The saturation field of a spin-½ Heisenberg strip with three sites, two triangles and two squares per cell

Each cell n ∈ ℤ has spins aₙ, bₙ and cₙ of length ½ (ħ = 1), and

H = H₀ − h Sᶻ_total, with H₀ = Σₙ [1.5 aₙ·bₙ − aₙ·cₙ − cₙ·aₙ₊₁ − aₙ·bₙ₊₁ − bₙ·aₙ₊₁ − bₙ·bₙ₊₁].

Bracket h_sat, the least h at which the polarized state is a ground state.

Bounds, and their ratios to the one-magnon threshold h₁, are rounded outwards (lower ones down, upper ones up), but values after ≈ are rounded to the nearest. Those ratios and the excesses come from the printed numbers.

The polarized state has ⟨H₀⟩ = 1.5 × 1/4 − 5 × 1/4 = −0.875 per cell. A magnon (one spin lowered by a step) of momentum k costs an eigenvalue of h + T, where the Hermitian matrix T has

T_aa = 1.25, T_bb = 1.25 − cos k, T_cc = 1, T_ab = 0.75 − cos k, T_ac = −0.5 (1 + e^(−ik)), T_bc = 0.

With u = cos k, det(h + T) = h³ − uh² + 3.5h² − u²h − 1.25uh + 3h − 0.5u² + 0.125u + 0.375. This is h(h² + 2.5h + 0.75) at k = 0 and (h + 1)(h² + 3.5h − 0.25) at k = π. Over all k, the largest root in h occurs at k = π. Below it a magnon lowers the energy, so h_sat ≥ h₁ = (−7 + √53)/4 ≈ 0.07003.

For each spin let ν = ½ − Sᶻ and β = S⁺. Then, summing the quadratic form over sites, H = const + β†(h + T)β + V, with

V = Σₙ [1.5 ν(aₙ)ν(bₙ) − ν(aₙ)ν(cₙ) − ν(cₙ)ν(aₙ₊₁) − ν(aₙ)ν(bₙ₊₁) − ν(bₙ)ν(aₙ₊₁) − ν(bₙ)ν(bₙ₊₁)].

Magnons attract through ν(aₙ)ν(cₙ), ν(cₙ)ν(aₙ₊₁), ν(aₙ)ν(bₙ₊₁), ν(bₙ)ν(aₙ₊₁) and ν(bₙ)ν(bₙ₊₁), so h₁ might not suffice.

N magnons that change H₀ by E prove h_sat ≥ −E/N. Each row below limits the span from the first magnon to the last, in sites ordered a₁, b₁, c₁, a₂, …, which cramps the larger N.

N | greatest span | states | momentum | mean span | h_sat ≥ | above h₁?
2 | 48 | 144 | 0 | 4.0 | 0.15768 | yes
3 | 24 | 828 | π | 6.5 | 0.24167 | yes
4 | 16 | 1680 | 0 | 9.3 | 0.29280 | yes
5 | 12 | 1485 | π | 9.2 | 0.21881 | yes
6 | 12 | 2376 | π | 9.3 | 0.17879 | yes

The four magnons favour a₁b₂b₃a₄ (7.2%), b₁b₂b₃a₄ (7.1%) and a₁b₂b₃b₄ (7.1%), with the rest spread over other configurations. A matrix-product state of bond dimension 16 has ⟨H₀⟩ ≤ −1.329168 and ⟨Sᶻ⟩ ≥ 0.499999 per cell, which gives h_sat ≥ (−0.875 + 1.329168)/(1.5 − 0.499999) ≥ 0.45416.

From above, H is the sum of the translates of

K = (3/4) (a₁·b₁ + a₂·b₂) − a₁·c₁ − c₁·a₂ − a₁·b₂ − b₁·a₂ − b₁·b₂ − h[(1/2) (aᶻ₁ + aᶻ₂ + bᶻ₁ + bᶻ₂) + cᶻ₁],

whose polarized state lies below all its states with 1, 2, 3 and 4 magnons beyond h ≈ 0.070, 0.482, 0.252 and 0.014 respectively (no larger number needs more than the highest of these), so h_sat ≤ 0.482. Longer runs of sites, and added terms that cancel between translates, give these upper bounds:

best cluster tried of each length | equal shares | best terms added | excess over 0.45416 | time
a₁…b₂ | 0.482 | 0.482 | 6.1% | 0.04 s
a₁…c₂ | 0.519 | 0.466 | 2.6% | 0.06 s
b₁…b₃ | 0.698 | 0.4574 | 0.71% | 0.2 s
a₁…b₃ | 0.477 | 0.4559 | 0.38% | 0.3 s
b₁…a₄ | 0.798 | 0.45492 | 0.17% | 0.7 s
b₁…b₄ | 0.620 | 0.45440 | 0.053% | 7 s

So 0.45416 ≤ h_sat ≤ 0.45440, which is 6.4 to 6.5 times h₁. The lower bound comes from the matrix-product state, and the upper from the row b₁…b₄, by separate certificates that are not printed.